Density-matrix bounds for ZrN as its bond stretches, (9e, 10o)

The bond length is set to r = 1.5, 1.71, 2.1, 2.5 and 2.9 Å. At each point H is the Coulomb Hamiltonian of 9 electrons in the 10 natural orbitals of a ²A₁ CASSCF/def2-TZVP (core potential on Zr) solution, with 5 inner orbitals (3 a₁, 1 b₁, 1 b₂) kept full. This finite model is defined by its integrals in double precision, and its lower bounds say nothing about the continuum.

Orbitals at 1.71 Å (C2v labels; main atomic weights; outer means beyond the valence shells):
1 (a₁): mainly s (σ); N 2s 85%, Zr 4d 12%
2 (a₁): σ; N 2p 57%, Zr 4d 34%
3 (b₁), 4 (b₂): π; N 2p 61%, Zr 4d 38%
5 (a₁): Zr 5sσ
6 (b₁), 7 (b₂): π*; Zr 4d 55%, N 2p 37%
8 (a₁): σ*; Zr 4d 38%, N 2p 37%, non-valence 18%
9 (a₁): outer N sσ
10 (a₂): outer N dδ

E(r) is H's lowest doublet eigenvalue, in millihartree (mEh) from −100.884 hartree. The correlation energy will mean its depth below Φ, the high-spin determinant of these orbitals with most weight in that state. How do the lower bounds hold up along this path, and what do they prove about its shape?

Energy bounds are rounded outwards (lower ones down, upper ones up). The gaps and percentages that follow come from the printed numbers.

⟨H⟩ is linear in the one- and two-electron density matrices (the moments), so its minimum under conditions that every state obeys is a lower bound, here certified in interval arithmetic. The minimizing moments are called the optimum. With annihilators a, occupations n = a†a and their total N, ⟨B†B⟩ ≥ 0 for any linear combination B of monomials aa (D), a†a† (Q) or a†a (G). For aaa (T1) or a†aa (T2), the three-electron terms cancel in ⟨B†B + BB†⟩ ≥ 0. T2′ is ⟨B†B + CC†⟩ ≥ 0, where C is of type a†aa and B adds single annihilators to it. The moments are averaged over the doublet (Ψ's below, too), and obey the sum rules ⟨S²⟩ = 3/4 and ⟨X(N − 9)⟩ = 0 for X = 1 or a†a.

Full CI gives the trial state Ψ (²A₁), which is numerically exact, so the gaps below are the lower bounds' own slack.
r | natural occupations | weight of Φ | correlation energy | E ≤
1.5 Å | 1.98 1.96 1.96 1.96 1.00 0.04 0.04 0.04 0.02 0.00 | 0.93 | 164 | −137.971
1.71 Å | 1.98 1.94 1.94 1.94 1.00 0.06 0.06 0.06 0.02 0.00 | 0.90 | 190 | −190.069
2.1 Å | 1.98 1.90 1.86 1.86 1.00 0.14 0.14 0.10 0.02 0.00 | 0.82 | 241 | −116.05
2.5 Å | 1.98 1.91 1.55 1.55 1.01 0.45 0.45 0.09 0.01 0.00 | 0.54 | 308 | −23.62
2.9 Å | 1.98 1.87 1.22 1.22 1.02 0.78 0.78 0.11 0.01 0.01 | 0.26 | 405 | 18.25
At 2.5 Å and 2.9 Å, Φ is a poor reference. It may lie well above the Hartree–Fock determinant, which would make the relative gaps there look smaller.

Lower bounds, with each gap as a share of the correlation energy:
r | DQ | DQG | DQG+T1 | DQG+T1+T2′
1.5 Å | −1674 (937%) | −162.2 (15%) | −152.03 (8.6%) | −138.920 (0.58%)
1.71 Å | −2076 (993%) | −218.6 (15%) | −207.68 (9.3%) | −191.758 (0.89%)
2.1 Å | −2529 (1001%) | −154.1 (16%) | −142.1 (11%) | −120.45 (1.8%)
2.5 Å | −2606 (838%) | −64.4 (13%) | −53.0 (9.5%) | −30.03 (2.1%)
2.9 Å | −2709 (673%) | −19.3 (9.3%) | −7.5 (6.4%) | 14.23 (0.99%)
mean seconds | 0.2 | 0.3 | 0.9 | 7.8

Next is the DQG optimum, uncertified. An eigenvalue is the least value of a condition's mean square over B with coefficients of norm 1 (– if above −10⁻⁵). At 2.1 Å, 2.5 Å and 2.9 Å another doublet is so close that the optimum may resemble a mixture of states.
r | DQG gap | largest difference from Ψ's occupations | T1 eigenvalue | T2 eigenvalue | gap closed by T1
1.5 Å | 24.229 | 0.010 | −0.010 | −0.013 | 42%
1.71 Å | 28.531 | 0.023 | −0.014 | −0.016 | 38%
2.1 Å | 38.05 | 0.079 | −0.025 | −0.029 | 32%
2.5 Å | 40.78 | 0.066 | −0.022 | −0.052 | 28%
2.9 Å | 37.55 | 0.12 | −0.037 | −0.078 | 31%

At 1.71 Å, Ψ has the leading weights |2222100000⟩ 0.900, |2211111000⟩ 0.014, |2112110100⟩ 0.014 (digits are occupations of that point's natural orbitals, in order). The DQG optimum violates T2, for example on orbitals 1 [mainly s (σ)] and 5 [Zr 5sσ]. For B = a†₁↓a₅↓a₅↑ (braces are anticommutators), {B†, B} = (1−n₁↓)n₅↑n₅↓ + n₁↓(1−n₅↑)(1−n₅↓) = n₁↓ − n₁↓n₅↑ − n₁↓n₅↓ + n₅↑n₅↓ has the mean 0.001 in Ψ, but −0.008 in that optimum. Alone, this inequality gives E ≥ −218.4, closing 0.7% of the gap.

That optimum also violates T1, for example on orbitals 5 [Zr 5sσ] and 9 [outer N sσ]. For B = a₉↑a₅↓a₅↑, {B†, B} = n₅↑n₅↓n₉↑ + (1−n₅↑)(1−n₅↓)(1−n₉↑) = 1 − n₅↑ − n₅↓ − n₉↑ + n₅↑n₅↓ + n₅↑n₉↑ + n₅↓n₉↑ has the mean 0.001 in Ψ, but −0.005 in that optimum. Alone, this inequality gains next to nothing.

At 2.5 Å, where the DQG gap is largest in mEh, Ψ has the leading weights |2222100000⟩ 0.541, |2202120000⟩ 0.091, |2220102000⟩ 0.091. The DQG optimum violates T1, for example on orbitals 2 [σ], 5 [σ on Zr] and 8 [σ*]. Take B₁ = a₈↑a₅↑a₂↓ and B₂ = a₈↑a₂↓a₂↑.
rounded mean of | Ψ | DQG
{B₁†, B₁} = n₂↓n₅↑n₈↑ + (1−n₂↓)(1−n₅↑)(1−n₈↑) = 1 − n₂↓ − n₅↑ − n₈↑ + n₂↓n₅↑ + n₂↓n₈↑ + n₅↑n₈↑ | 0.015 | 0.024
{B₂†, B₂} = n₂↑n₂↓n₈↑ + (1−n₂↑)(1−n₂↓)(1−n₈↑) | 0.004 | −0.001
{B₁†, B₂} = −[n₂↓n₈↑ − (1−n₂↓)(1−n₈↑)]a†₅↑a₂↑ = (1 − n₂↓ − n₈↑)a†₅↑a₂↑ | 0.003 | 0.012
The last column's −0.001 for B₂ is already impossible, and the cross term makes it worse. For B = B₁ − 2B₂, ⟨B†B + BB†⟩ = 0.024 − 4×0.001 − 4×0.012 = −0.028, against 0.019 in Ψ. Alone, this 2×2 block gains next to nothing.

That optimum also violates T2, for example on orbitals 1 [N 2sσ] and 5 [σ on Zr]. For B = a†₁↓a₅↓a₅↑, {B†, B} = (1−n₁↓)n₅↑n₅↓ + n₁↓(1−n₅↑)(1−n₅↓) = n₁↓ − n₁↓n₅↑ − n₁↓n₅↓ + n₅↑n₅↓ has the mean 0.004 in Ψ, but −0.007 in that optimum. Alone, this inequality gains next to nothing.

At 2.9 Å, Ψ has the leading weights |2222100000⟩ 0.257, |2211111000⟩ 0.155, |2202120000⟩ 0.125. The DQG optimum violates T1, for example on orbitals 2 [σ], 5 [σ on Zr] and 8 [partly outer σ]. For B = a₈↑a₅↑a₂↑, {B†, B} = n₂↑n₅↑n₈↑ + (1−n₂↑)(1−n₅↑)(1−n₈↑) = 1 − n₂↑ − n₅↑ − n₈↑ + n₂↑n₅↑ + n₂↑n₈↑ + n₅↑n₈↑ has the mean 0.010 in Ψ, but −0.023 in that optimum. Alone, this inequality, the better of two tried, gives E ≥ −19.1, closing 0.5% of the gap.

One point's lower bound and another's upper bound enclose E(2.9 Å) − E(1.71 Å), which the trial energies put at 208.319.
conditions | at least | at most | width over that
DQG | −19.3 − (−190.069) = 170.769 | 18.25 − (−218.6) = 236.85 | 32%
DQG+T1 | −7.5 − (−190.069) = 182.569 | 18.25 − (−207.68) = 225.93 | 21%
DQG+T1+T2′ | 14.23 − (−190.069) = 204.299 | 18.25 − (−191.758) = 210.008 | 2.7%
DQG proves that 1.71 Å is the lowest of these points in this orbital space, whereas DQ cannot rule out 1.5 Å, 2.1 Å, 2.5 Å or 2.9 Å.